C⁵⁺ beside a point charge of −1 at a separation of 2, lowest π state: a moment bootstrap for the energy, and which identities to add

An electron moves around two fixed point charges on the z axis: A, of charge 6, at z = −1, and B, of charge −1, at z = 1. Its distances are a from A and b from B. E is the lowest level with angular momentum 1 about the z axis. In atomic units, without the constant Coulomb energy between A and B,
  H = −∇²/2 + V, with V = 1/b − 6/a.
A large variational calculation gives E ≈ −4.02366 (computed), and the continuum for this symmetry starts at 0. The task is to prove a lower bound without a basis set.

The configurations are |a − b| ≤ 2 ≤ a + b. Let c = (a² + b² − 4)/(2ab), the cosine of the angle between the directions to A and B. The lowest state is unique and has no nodes beyond those that its symmetry forces, so it is χ times a function of a and b, where χ = x + iy. As ∇²χ = 0, ∇²(χf) = χΔf, where Δf = ∇²f + 2∇χ·∇f/χ. Then
  |∇a|² = 1, |∇b|² = 1, ∇a·∇b = c, Δa = 4/a, Δb = 4/b.

Let ψ be the lowest state, ⟨X⟩ the mean of X with weight |ψ|², and g = ∇ ln(ψ/χ). For any function f, ⟨f(H − E)⟩ = 0, which after integrating by parts reads
  ⟨f|g|²/2 + f(V − E) − Δf/4⟩ = 0.
For any vector field Y, integrating by parts gives
  ⟨Y·g + div Y/2⟩ = 0,
where div includes the weight |χ|², so that div(h∇v) = ∇h·∇v + hΔv. Here Y and ∇f must stay bounded near the charges, have no jumps, and grow at most like a power, so that no boundary term is left. The bootstrap keeps a few of these identities, forgets that they come from a wave function, and allows any probability distribution of the configuration and of g that satisfies them. The bound is the lowest energy of any allowed distribution. An identity that this distribution already satisfies can't improve it alone. One that it violates may not either, if other distributions tie with it. To prove a bound, add the identities with multipliers, so that f and Y become sums. Completing the square in g gives
  ⟨f(V − E) − Δf/4 + div Y/2 − |Y|²/(2f)⟩ ≤ 0, provided that f ≥ 0.
So if the function in these brackets is nowhere negative with E₀ in place of E, then (E − E₀)⟨f⟩ ≥ 0, and E ≥ E₀. “Proved” means that this was verified rigorously for all configurations by Bernstein subdivision. Proved bounds are rounded down, and the gaps and their percentages come from the bounds and E as printed. Limits are for ε → 0⁺, and a vanishing probability can still add to a mean that is large there. The distributions are rounded, so they meet even the kept identities only to within about 3% of their terms.

Each round scans a list of 28 simple identities for single additions, taking each f with its matching Y. It also looks for groups, by adding all the identities up to some degree and, if they gain, dropping the least useful in turn. It sets aside additions that gain too little, are numerically doubtful, or would bring more than 6 new identities or 17 in all. Of the rest it keeps the one with the largest estimate of ln(old gap/new gap)/(n + 1), even if another has a better bound. Here n is the number of identities added, and the gap is to the computed E. Any other additions shown are picked afterwards, and only if their bounds are worse and don't nearly tie. The tests on the distributions also come afterwards, and play no part in the choice.

Start with (1), (2) and (3):
  (1) f = 1: ⟨|g|²⟩/2 + ⟨1/b⟩ − 6⟨1/a⟩ − E = 0.
  (2) Y = ∇a: ⟨∇a·g⟩ + 2⟨1/a⟩ = 0.
  (3) Y = ∇b: ⟨∇b·g⟩ + 2⟨1/b⟩ = 0.
With f = 1 and Y = 3.01∇a − 0.09∇b, E ≥ −4.27 is proved, which leaves a gap of 0.25 to the computed E.

Round 1. Some of the candidate identities:
  (4) f = b: ⟨b|g|²⟩/2 − ⟨1/b⟩ + 1 − 6⟨b/a⟩ − E⟨b⟩ = 0.
Adding identities to those kept so far would give (computed):
  (4): E ≥ −4.037
Keep (4). With f = 1 + 0.02b and Y = 3.128∇a − 0.05∇b, E ≥ −4.0367 is proved, which leaves a gap of 0.013.
The allowed distribution with the lowest energy is about this one (computed), which no wave function has:
  probability 0.909 at a = 0.75, b = 2.23 (on the side of A), with g = −2.99∇a + 0.048∇b
  probability 0.091 at a = 0.325, b = 1.675 (between A and B, on the side of A), with g = −3.03∇a + 0.048∇b

Round 2. Some of the candidate identities, tested on this distribution with E = −4.0367:
  (5) Y = b∇a: ⟨b∇a·g⟩ + 2⟨b/a⟩ + ⟨c⟩/2 = 0.
    Here the left side is −6.49 + 6.34 + 0.16 ≈ 0.01.
  (6) Y = a∇a: ⟨a∇a·g⟩ + 5/2 = 0.
    Here the left side is −2.11 + 2.50 ≈ 0.39.
Adding identities to those kept so far would give (computed):
  (5): E ≥ −4.0359
  (6): E ≥ −4.0330
Keep (6). With f = 1 + 0.025b and Y = (3.1512 + 0.011a)∇a − 0.051∇b, E ≥ −4.0332 is proved, which leaves a gap of 0.0095.
The allowed distribution with the lowest energy is left out, because once rounded it would make an addition that gains look useless.

Round 3. Some of the candidate identities:
  (7) f = a: ⟨a|g|²⟩/2 − ⟨1/a⟩ − 6 + ⟨a/b⟩ − E⟨a⟩ = 0.
  (8) Y = a∇b: ⟨a∇b·g⟩ + 2⟨a/b⟩ + ⟨c⟩/2 = 0.
  (9) f = b²: ⟨b²|g|²⟩/2 − 5/2 − 6⟨b²/a⟩ + ⟨b⟩ − E⟨b²⟩ = 0.
  (10) Y = b²∇a: ⟨b²∇a·g⟩ + 2⟨b²/a⟩ + ⟨bc⟩ = 0.
  (11) Y = b²∇b: ⟨b²∇b·g⟩ + 3⟨b⟩ = 0.
  (12) f = ab: ⟨ab|g|²⟩/2 − ⟨a/b⟩ − ⟨b/a⟩ + ⟨a⟩ − 6⟨b⟩ − ⟨c⟩/2 − E⟨ab⟩ = 0.
  (13) Y = ab∇a: ⟨ab∇a·g⟩ + 5⟨b⟩/2 + ⟨ac⟩/2 = 0.
  (14) Y = b∇b: ⟨b∇b·g⟩ + 5/2 = 0.
Adding identities to those kept so far would give (computed):
  (7) and (8): no gain (meaning under about 1% of what is left to gain)
  (5): E ≥ −4.0321
  (8): no gain
  (14): E ≥ −4.0322
  (5), (9), (10), (11), (12) and (13): E ≥ −4.0280
Keep (5), (9), (10), (11), (12) and (13). Leaving one of them out would give, for example (computed):
  (5), (9), (10), (11) and (12) alone: E ≥ −4.0296
  (5), (9), (10), (11) and (13) alone: E ≥ −4.0305
With f = 1 + 0.1224b + 0.032ab − 0.0316b² and Y = (3.2513 + 0.0662a + 0.2b + 0.07ab − 0.066b²)∇a + (−0.0534 − 0.003b²)∇b, E ≥ −4.0282 is proved, which leaves a gap of 0.0045.
The allowed distribution with the lowest energy is about this one (computed), which no wave function has:
  probability 0.644 at a = 0.77, b = 2.39 (on the side of A), with g = −3.02∇a + 0.06∇b
  probability 0.22 at a = 1.26, b = 1.88 (on the side of A), with g = −3.05∇a + 0.054∇b
  probability 0.11 at a = 0.455, b = 1.545 (between A and B, on the side of A), with g = −3.06∇a + 0.053∇b
  probability 0.026 at a = 0.1, b = 1.9 (between A and B, on the side of A), with g = −3.03∇a + 0.057∇b
  probability 0.039ε² at a = 1/ε + 2, b = 1/ε (far away, on the axis, on the side of B), with g = −10∇a + 7.5∇b
  probability 0.038ε² at a = 1/ε, b = 1/ε + 2 (far away, on the axis, on the side of A), with g = −10∇a + 7.5∇b

Round 4. Some of the candidate identities, tested on this distribution with E = −4.0282:
  (14) as above.
    Here the left side is −2.41 + 2.50 ≈ 0.09.
  (15) f = a²b: ⟨a²b|g|²⟩/2 − ⟨a²/b⟩ − 5⟨b⟩/2 + ⟨a²⟩ − 6⟨ab⟩ − ⟨ac⟩ − E⟨a²b⟩ = 0.
    Here the left side tends to +∞.
  (16) Y = a²b∇a: ⟨a²b∇a·g⟩ + 3⟨ab⟩ + ⟨a²c⟩/2 = 0.
    Here the left side tends to −∞.
  (17) Y = a²b∇b: ⟨a²b∇b·g⟩ + 5⟨a²⟩/2 + ⟨abc⟩ = 0.
    Here the left side tends to −∞.
  (18) Y = a²∇a: ⟨a²∇a·g⟩ + 3⟨a⟩ = 0.
    Here the left side is −2.46 + 2.48 ≈ 0.02.
  (7) as above.
    Here the left side is 3.74 − 1.51 − 6.00 + 0.39 + 3.33 ≈ −0.05.
  (8) as above.
    Here the left side is −0.930 + 0.777 + 0.160 ≈ 0.007.
Adding identities to those kept so far would give (computed):
  (14): no gain
  (15), (16) and (17): E ≥ −4.0254
  (18): no gain
  (7) and (8): E ≥ −4.0279
Keep (15), (16) and (17). Leaving one of them out would give, for example (computed):
  (15) and (17) alone: E ≥ −4.0266
  (15) and (16) alone: E ≥ −4.0264
With f = 1 + 0.2105b + 0.01ab − 0.0497b² + 0.0027a²b and Y = (3.33774 + 0.0063a + 0.37b + 0.03ab − 0.1b² + 0.012a²b)∇a + (−0.0366 − 0.005b² − 0.01a²b)∇b, E ≥ −4.02544 is proved, which leaves a gap of 0.0018.
The allowed distribution with the lowest energy is about this one (computed), which no wave function has:
  probability 0.343 at a = 0.46, b = 2.17 (on the side of A), with g = −3.01∇a + 0.052∇b
  probability 0.3 at a = 0.91, b = 2.37 (on the side of A), with g = −3.01∇a + 0.068∇b
  probability 0.22 at a = 1.3, b = 2 (on the side of A), with g = −3.03∇a + 0.072∇b
  probability 0.077 at a = 0.625, b = 1.375 (between A and B, on the side of A), with g = −3.06∇a + 0.043∇b
  probability 0.037 at a = 1.75, b = 3.75 (on the axis, on the side of A), with g = −3.09∇a + 0.19∇b
  probability 0.023 at a = 0.2, b = 1.8 (between A and B, on the side of A), with g = −3.02∇a + 0.044∇b

Round 5. Some of the candidate identities, tested on this distribution with E = −4.02544:
  (19) Y = ab²∇b: ⟨ab²∇b·g⟩ + 3⟨ab⟩ + ⟨b²c⟩/2 = 0.
    Here the left side is −6.86 + 5.64 + 1.14 ≈ −0.08.
  (20) f = a²: ⟨a²|g|²⟩/2 − 5/2 + ⟨a²/b⟩ − 6⟨a⟩ − E⟨a²⟩ = 0.
    Here the left side is 3.73 − 2.50 + 0.38 − 5.01 + 3.37 ≈ −0.03.
  (18) as above.
    Here the left side is −2.50 + 2.50 ≈ 0.00.
  (21) Y = a²∇b: ⟨a²∇b·g⟩ + 2⟨a²/b⟩ + ⟨ac⟩ = 0.
    Here the left side is −1.08 + 0.75 + 0.33 ≈ 0.00.
  (14) as above.
    Here the left side is −2.51 + 2.50 ≈ −0.01.
  (7) as above.
    Here the left side is 3.73 − 1.50 − 6.00 + 0.39 + 3.36 ≈ −0.02.
  (8) as above.
    Here the left side is −0.943 + 0.771 + 0.168 ≈ −0.004.
Adding identities to those kept so far would give (computed):
  (19): E ≥ −4.02444
  (18), (20) and (21): E ≥ −4.02523
  (14): E ≥ −4.02524
  (7) and (8): E ≥ −4.02522
Keep (19). With f = 1 + 0.17541b − 0.003ab − 0.0378b² + 0.0041a²b and Y = (3.41189 + 0.0373a + 0.14b − 0.03ab − 0.024b² + 0.02a²b)∇a + (−0.0553 + 0.0085b² + 0.001a²b − 0.016ab²)∇b, E ≥ −4.02447 is proved, which leaves a gap of 0.00081.
One more round was tried, but did not end in a better proved bound.

With 15 identities, the gap is 0.33% of the first one, and 0.020% of the binding energy.